A sum of squares for eight Pauli strings on two qubits

Each site has a spin ½ with Pauli matrices X, Y, Z, and a string is a product of these. Enclose the lowest eigenvalue E₀ of
  (a) H = X₁ − Z₁ − X₁X₂ + Z₁X₂ + Y₁X₂ + X₁Z₂ + Z₁Z₂ − Z₁Y₂
  (b) H = 3X₁ + 3Z₁ + 2X₁X₂ − 2Z₁X₂ − 3Y₁X₂ − X₁Z₂ + 3Z₁Z₂ − Z₁Y₂
  (c) H = −3X₁ − 2Z₁ + 2X₁X₂ + 2Z₁X₂ − Y₁X₂ + 3X₁Z₂ + 3Z₁Z₂ + 2Z₁Y₂

Bounds are rounded outwards (lower ones down, upper ones up). Unless stated otherwise, percentages come from the rounded numbers as printed.

(a) Giving each term its own lowest eigenvalue, E₀ ≥ −8. The aim is to write the energy as a constant plus squares A†A, whose means cannot be negative. In A†A, two strings with real coefficients leave a cross term only if they commute, and a relative factor i reverses that. Take
  A₁ = 3Z₁X₂ − 3X₂ − 2Y₁ − iZ₂ + 3iY₁X₂ + 3iX₁Y₂
    A₁†A₁ = 41 − 18Z₁ − 18Z₁Y₂ + 18X₁ + 12Y₁X₂ + 6Y₂ + 18X₁Z₂ + 18Z₁Z₂
  A₂ = Z₁X₂ − 3Y₁X₂ − 4iX₁ + 3iX₂ + iX₁Y₂
    A₂†A₂ = 36 + 8Y₁X₂ + 24Z₁X₂ − 24X₁X₂ − 8Y₂
Let W = 4A₁†A₁ + 3A₂†A₂, and compare it with the energy term by term:
operator | coefficient in W | in 72H
X₁ | 4·18 = 72 | 72
Z₁ | 4·(−18) = −72 | −72
X₁X₂ | 3·(−24) = −72 | −72
Z₁X₂ | 3·24 = 72 | 72
Y₁X₂ | 4·12 + 3·8 = 72 | 72
X₁Z₂ | 4·18 = 72 | 72
Z₁Z₂ | 4·18 = 72 | 72
Z₁Y₂ | 4·(−18) = −72 | −72
Y₂ | 4·6 + 3·(−8) = 0 | 0
1 | 4·41 + 3·36 = 272 | 0
So 72H = W − 272. As ⟨W⟩ ≥ 0, E₀ ≥ −34/9 ≥ −3.7778.

For an upper bound, take the state (unnormalized, with Z = 1 on ↑):
  (3 + i)|↑↑⟩ − 5|↑↓⟩ + (−3 + i)|↓↑⟩ on sites 1 and 2, with ⟨X₁⟩ = ⟨X₁Z₂⟩ = −16/45, ⟨Z₁⟩ = 5/9, ⟨X₁X₂⟩ = 2/3, ⟨Y₁X₂⟩ = −2/9, ⟨Z₁X₂⟩ = −2/3, ⟨Z₁Y₂⟩ = 2/9, ⟨Z₁Z₂⟩ = −5/9
This gives ⟨H⟩ = −16/45 − 5/9 − 2/3 − 2/3 − 2/9 − 16/45 − 5/9 − 2/9 = −18/5 = −3.6.

Hence −3.7778 ≤ E₀ ≤ −3.6, a gap of 4.9% of the trial energy's depth below the spectrum's mean (at 0). Numerically (uncertified) E₀ ≈ −3.6319, so the lower bound has 82% of the slack. Of the unrounded lower bound's slack in the ground state, in shares rounded to add up, the squares in turn hold 84%, 16%.

(b) Term by term, E₀ ≥ −18. Take
  A₁ = 3Y₁ + 6iZ₂ + 6iX₁Z₂ + 6iZ₁Z₂ − 4iX₁Y₂ + 2iZ₁Y₂ − 4iY₁Y₂
    A₁†A₁ = 153 + 36Z₁Z₂ − 36X₁Z₂ − 24Z₁Y₂ − 12X₁Y₂ + 72X₁ + 72Z₁ + 48X₁X₂ − 48Z₁X₂ − 72Y₁X₂
  A₂ = 3X₂ − iX₁Y₂ − 3iZ₁Y₂
    A₂†A₂ = 19 + 6X₁Z₂ + 18Z₁Z₂
Let W = A₁†A₁ + 2A₂†A₂:
operator | in W | in 24H
X₁ | 72 | 72
Z₁ | 72 | 72
X₁X₂ | 48 | 48
Z₁X₂ | −48 | −48
Y₁X₂ | −72 | −72
X₁Z₂ | −36 + 2·6 = −24 | −24
Z₁Z₂ | 36 + 2·18 = 72 | 72
Z₁Y₂ | −24 | −24
X₁Y₂ | −12 | 0
1 | 153 + 2·19 = 191 | 0
So 24H = W − 191 + 12X₁Y₂. As ⟨W⟩ ≥ 0 and no string's mean exceeds 1 in size, E₀ ≥ (−191 − 12)/24 = −203/24 ≥ −8.4584.

For an upper bound, take the state:
  |↑↑⟩ + (1 + 2i)|↑↓⟩ − 5|↓↑⟩ on sites 1 and 2, with ⟨X₁⟩ = ⟨X₁X₂⟩ = ⟨X₁Z₂⟩ = −10/31, ⟨Z₁⟩ = −19/31, ⟨Y₁X₂⟩ = 20/31, ⟨Z₁X₂⟩ = 2/31, ⟨Z₁Y₂⟩ = 4/31, ⟨Z₁Z₂⟩ = −29/31
This gives ⟨H⟩ = 3·(−10/31) + 3·(−19/31) + 2·(−10/31) − 2·(2/31) − 3·(20/31) + 10/31 + 3·(−29/31) − 4/31 = −252/31 ≤ −8.1290.

Hence −8.4584 ≤ E₀ ≤ −8.1290, a gap of 4.1% of the trial energy's depth below the spectrum's mean (at 0). Numerically E₀ ≈ −8.2166, so the lower bound has 73% of the slack. The squares hold 16%, 8%, and the leftover terms 76%.

(c) Term by term, E₀ ≥ −18. Take
  A₁ = 4Z₁Y₂ − X₂ − 3Y₂ − 4iY₁Y₂
    A₁†A₁ = 42 − 24Z₁ − 32X₁ − 8Y₁Z₂
  A₂ = 2Y₁X₂ + 3iX₁ − 3iZ₁ − iY₂ + 3Y₁Z₂ + Y₁Y₂
    A₂†A₂ = 33 + 12Z₁X₂ + 12X₁X₂ + 4Y₁Z₂ + 18Z₁Z₂ + 12Z₁Y₂ + 18X₁Z₂ − 6Y₁X₂
Let W = A₁†A₁ + 2A₂†A₂:
operator | in W | in 12H
X₁ | −32 | −36
Z₁ | −24 | −24
X₁X₂ | 2·12 = 24 | 24
Z₁X₂ | 2·12 = 24 | 24
Y₁X₂ | 2·(−6) = −12 | −12
X₁Z₂ | 2·18 = 36 | 36
Z₁Z₂ | 2·18 = 36 | 36
Z₁Y₂ | 2·12 = 24 | 24
Y₁Z₂ | −8 + 2·4 = 0 | 0
1 | 42 + 2·33 = 108 | 0
So 12H = W − 108 − 4X₁. Thus E₀ ≥ (−108 − 4)/12 = −28/3 ≥ −9.3334.

For an upper bound, take the state:
  (2 − i)|↑↑⟩ − 7|↑↓⟩ + |↓↑⟩ − 3|↓↓⟩ on sites 1 and 2, with ⟨X₁⟩ = 23/32, ⟨Z₁⟩ = 11/16, ⟨X₁X₂⟩ = −13/32, ⟨X₁Z₂⟩ = −19/32, ⟨Y₁X₂⟩ = −3/32, ⟨Z₁X₂⟩ = −11/32, ⟨Z₁Y₂⟩ = −7/32, ⟨Z₁Z₂⟩ = −9/16
This gives ⟨H⟩ = −3·(23/32) − 2·(11/16) + 2·(−13/32) + 2·(−11/32) + 3/32 + 3·(−19/32) + 3·(−9/16) + 2·(−7/32) = −283/32 ≤ −8.8437.

Hence −9.3334 ≤ E₀ ≤ −8.8437, a gap of 5.5% of the trial energy's depth below the spectrum's mean (at 0). Numerically E₀ ≈ −8.8947, so the lower bound has 90% of the slack. The squares hold 31%, 48%, and the leftover terms 21%.